Densest packings on the body-centred tetragonal lattice that avoid given separations

The infinite body-centred tetragonal lattice consists of the integer points (x, y, z) with all three coordinates even or all odd, with metric R² = x² + y² + 3z². Each site has an occupation n = 0 or 1. Pairs fall into symmetry classes, and no two particles may form a pair of an excluded class.

class | R² | example | pairs per site
1 | 4 | (0,0,0) to (2,0,0) | 2
2 | 5 | (0,0,0) to (1,1,1) | 4
3 | 8 | (0,0,0) to (2,2,0) | 2
4 | 12 | (0,0,0) to (0,0,2) | 1
5 | 13 | (0,0,0) to (3,1,1) | 8
6 | 16 | (0,0,0) to (2,0,2), Δz = ±2 | 4
6′ | 16 | (0,0,0) to (4,0,0), Δz = 0 | 2
7 | 20 | (0,0,0) to (4,2,0), Δz = 0 | 4

Bound the greatest density θ of this hard-core gas, over all configurations, when the excluded classes are {1, 2, 3, 4, 5}, {1, 2, 3, 4, 5, 6}, {1, 2, 3, 4, 5, 6, 6′} or {1, 2, 3, 4, 5, 6, 6′, 7}.

An inequality that holds in every state of a small cluster can be averaged over all the cluster's symmetry images. That makes it a linear constraint on θ = ⟨n⟩ and on each class's P = ⟨nᵢnⱼ⟩ in any configuration, periodic or not. Below, a, b, c, … are the values on a cluster's sites, in order, and brackets give the classes of their pairs.

Excluding {1, 2, 3, 4, 5}.
On the pair a (0,0,0), b (2,0,0) [excluded], ⟨(1−a)(1−b)⟩ = 1 − 2θ ≥ 0. Hence θ ≤ 1/2.
On the triangle a (0,0,0), b (2,0,0), c (1,1,1) [all pairs excluded], only one particle fits, so 1 − 3θ ≥ 0. Hence θ ≤ 1/3.
On the tetrahedron a (0,0,0), b (2,0,0), c (0,2,0), d (2,2,2) [ab, ac, bc excluded; bd, cd in a further class 6, with R² = 16; ad in a further class 7′, with R² = 20], the integer N = a+b+c−d has ⟨N⟩ = 2θ and ⟨N²⟩ = 4θ − 4P₆ − 2P₇′, so N(N−1) ≥ 0 gives θ − 2P₆ − P₇′ ≥ 0. On a (0,0,0), b (2,0,0), c (0,2,0), d (−1,−1,1), e (1,−1,1), f (−1,1,1), g (1,1,1), k (0,0,2), l (2,0,2), m (0,2,2) [ab, ac, ad, ae, af, ag, ak, bc, bd, be, bf, bg, bl, cd, ce, cf, cg, cm, de, df, dg, dk, dl, dm, ef, eg, ek, el, em, fg, fk, fl, fm, gk, gl, gm, kl, km, lm excluded; al, am, bk, ck in 6; bm, cl in 7′], N = a+b+c+d+e+f+g+k+l+m has ⟨N⟩ = 10θ and ⟨N²⟩ = 10θ + 8P₆ + 4P₇′, so (N−1)(N−2) ≥ 0 gives 1 − 10θ + 4P₆ + 2P₇′ ≥ 0. Adding these two with weights 2 and 1 cancels P₆ and P₇′ and leaves 1 − 8θ ≥ 0. Hence θ ≤ 1/8.
With particles only at (0,0,0), with periods (4,0,0), (0,4,0), (2,2,2) (8-site cell, space group I4/mmm), θ = 1/8 is attained.

Excluding {1, 2, 3, 4, 5, 6}. The bound θ ≤ 1/8 still holds.
With the same packing, θ = 1/8 is attained.

Excluding {1, 2, 3, 4, 5, 6, 6′}.
On a (1,1,−1), b (0,0,0), c (2,0,0), d (0,2,0), e (2,2,0), f (−1,−1,1), g (1,−1,1), k (3,−1,1), l (−1,1,1), m (1,1,1), o (3,1,1), p (−1,3,1), r (1,3,1), s (3,3,1), t (0,0,2), u (2,0,2), v (0,2,2), w (2,2,2), add these lines, whose means follow the arrows:
  a − (b + c + d + e + g + l + m + o + r + t + u + v + w) → −12θ
  bw + cv + du + et − (af + ak + ap + as) → 0, in class 7′
Over 55 allowed states the least sum is −1, so 1 − 12θ ≥ 0. Hence θ ≤ 1/12.
With particles only at (0,0,0), with periods (2,−2,2), (−2,2,2), (3,3,−1) (12-site cell, space group C2/m), θ = 1/12 is attained.

Excluding {1, 2, 3, 4, 5, 6, 6′, 7}. The bound θ ≤ 1/12 still holds.
With the same packing, θ = 1/12 is attained.

excluded classes | sites in the largest cluster that the bound uses | upper bound | packing's density | gap relative to that density
{1, 2, 3, 4, 5} | 10 | 1/8 | 1/8 | 0
{1, 2, 3, 4, 5, 6} | 10 | 1/8 | 1/8 | 0
{1, 2, 3, 4, 5, 6, 6′} | 18 | 1/12 | 1/12 | 0
{1, 2, 3, 4, 5, 6, 6′, 7} | 18 | 1/12 | 1/12 | 0